Lehmann's bounds on two ¹A₁ levels of BHe₂⁷⁺ (equilateral triangle, R = 0.8 bohr)

Two electrons move in the continuum around fixed nuclei: B, He(1) and He(2) form an equilateral triangle of side R, where R = 0.8. In atomic units Ĥ = h₁ + h₂ + 1/r₁₂, with h = −∇²/2 − 5/r_B − 2/r_He(1) − 2/r_He(2). Energies omit the nuclear repulsion, 4/0.8 + 2·10/0.8 = 30. The point group is C2v, with B at (0, 0, 0.31), He(1) at (0, 0.40, −0.38) and He(2) at (0, −0.40, −0.38). In the sector ¹A₁ (totally symmetric), the levels are E₀ ≤ E₁ ≤ …, with each multiplet counted once. Enclose the lowest few together.

Energy bounds are rounded outwards (lower ones and ρ down, upper ones up), and certified gaps are rounded up. The height above E₀ and its percentage come from the printed bounds.

The states of h below −1.86 are counted by the eigenvalues above 1 of its Birman–Schwinger kernel. Expanding that in 1950 Sturmians, with a bound on the rest, shows that eigenvalue number 31 is at most 0.963, so there are only 30: 13×a₁ + 7×b₂ + 7×b₁ + 3×a₂. Gaussian orbitals |i⟩ approximate those, and 2×b₂ + 4×a₁ + 2×b₁ + a₂ more allow for correlation. Bounds on their residuals prove h ≥ Σ eᵢ|i⟩⟨i| − 1.86(1 − P), where P projects on all 39. These are the main ones used below, with their radius about the centre of charge, their mean inverse distance from each kind of centre (which shows where they sit) and their e:

orbital | √⟨r²⟩ | ⟨1/r_B⟩ | ⟨1/r_He(1)⟩ | e
1a₁ | 0.441 | 4.91 | 1.32 | −17.631
2a₁ | 0.687 | 1.71 | 2.07 | −10.116
3a₁ | 1.2 | 1.44 | 0.84 | −6.163
4a₁ | 1.2 | 1.07 | 1.09 | −4.801
5a₁ | 1.5 | 0.86 | 0.86 | −4.287
6a₁ | 1.4 | 0.88 | 0.89 | −4.190
7a₁ | 2.2 | 0.72 | 0.52 | −3.181

Without repulsion a configuration has its bare energy, the sum of its e. A state with an electron outside P is only known to lie above −17.631 − 1.86 = −19.491, a ceiling on every bound from these orbitals. Bazley's projection restores part of the repulsion: by Cauchy–Schwarz, 1/r₁₂ is at least the operator that is (Q r₁₂ Q)⁻¹ on a set Q of configurations and 0 elsewhere, so that replacement lowers every level.

Alone in Q, a configuration is lifted by 1/⟨r₁₂⟩, which is less than its true ⟨1/r₁₂⟩, while the others stay at their bare energies. The lowest few are:

sector | configuration | bare | ⟨r₁₂⟩ | bare + 1/⟨r₁₂⟩ | ⟨1/r₁₂⟩
¹A₁ | (1a₁)² | −17.631 − 17.631 = −35.262 | 0.4477 | −33.03 | 3.06
¹A₁ | 1a₁ 2a₁ | −17.631 − 10.116 = −27.747 | 0.7960 | −26.49 | 1.72
¹A₁ | 1a₁ 3a₁ | −17.631 − 6.163 = −23.794 | 1.016 | −22.81 | 1.38
¹A₁ | 1a₁ 4a₁ | −17.631 − 4.801 = −22.432 | 1.312 | −21.67 | 1.06
¹A₁ | 1a₁ 5a₁ | −17.631 − 4.287 = −21.918 | 1.503 | −21.25 | 0.847
¹A₁ | 1a₁ 6a₁ | −17.631 − 4.190 = −21.821 | 1.340 | −21.07 | 0.886
¹A₁ | 1a₁ 7a₁ | −17.631 − 3.181 = −20.812 | 2.016 | −20.32 | 0.701

That projection supplies a ρ ≤ Eₙ. Take the lowest n Ritz functions ψ of K correlated Gaussians, with upper bounds λ and residuals r = (Ĥ − λ)ψ. If their matrix of (Ĥ − x)(Ĥ − ρ) has k negative eigenvalues, then at least k levels lie between x and ρ, so Eₙ₋ₖ > x. That is Lehmann's bound. Even with half its kinetic energy, h is certified to stay above −32. So with T the electrons' kinetic energy and any s > 0, Ĥ + c ≥ (T + s)/2 for c = 64 + s/2. Dividing the product by Ĥ + c gives a weighted bound, in which (ρ + c)μ takes the place of ‖r‖² when x is near λ, for a certified μ ≥ 2⟨r|(T + s)⁻¹|r⟩. For comparison, "one by one" estimates the gap from applying that to single functions from the top down, each taking as its ρ the better of the result for the level above and Bazley's bound on it.

¹A₁ has 17·18/2 (a₁⊗a₁) + 9·10/2 (b₂⊗b₂) + 9·10/2 (b₁⊗b₁) + 4·5/2 (a₂⊗a₂) = 253 configurations. With Q made from the lowest orbitals:

orbitals | size of Q | E₀ ≥ | E₁ ≥ | E₂ ≥
1 | 1 | −33.029 | −27.747 | −23.794
2 | 3 | −32.957 | −26.424 | −23.794
3 | 4 | −32.952 | −26.417 | −23.794
4 | 5 | −32.947 | −26.415 | −23.794
6 | 10 | −32.899 | −26.407 | −22.762
9 | 21 | −32.879 | −26.348 | −22.752
13 | 34 | −32.874 | −26.345 | −22.751
30 | 153 | −32.847 | −26.323 | −22.692
34 | 198 | −32.812 | −26.282 | −22.688
39 | 253 | −32.612 | −26.186 | −22.584

Take n = 2, ρ = −22.584, s = 20 and c = 74. In brackets is each Ritz value's gap to its weighted lower bound, with both rounded outwards:

K | λ₀ | λ₁ | seconds
8 | −32.213 (1.495) | −25.837 (5.016) | 0.4
16 | −32.325 (0.337) | −26.026 (1.230) | 0.9
32 | −32.348 (0.048) | −26.061 (0.273) | 1.9
64 | −32.3518 (0.0059) | −26.069 (0.036) | 5.3
128 | −32.35221 (0.00073) | −26.0704 (0.0039) | 17
256 | −32.352265 (0.000082) | −26.07056 (0.00039) | 68

At K = 256, the certified gaps compare with the estimates from the matrix's diagonal alone:

level | ‖r‖²/(ρ − λ) | unweighted gap | μ(ρ + c)/(ρ − λ) | weighted gap | one by one
E₀ | 4.21/9.768265 ≈ 0.43 | 0.44 | 1.54×10⁻⁵·51.416/9.768265 ≈ 8.1×10⁻⁵ | 0.000082 | 0.00012
E₁ | 3.05/3.48656 ≈ 0.87 | 0.87 | 2.57×10⁻⁵·51.416/3.48656 ≈ 0.00038 | 0.00039 | 0.00038

level | leading configurations (uncertified) | best enclosure | height above E₀
E₀ | (1a₁)² 98% | [−32.352347, −32.352265] | —
E₁ | 1a₁ 2a₁ 98% | [−26.07095, −26.07056] | [6.281315, 6.281787] (±0.0038%)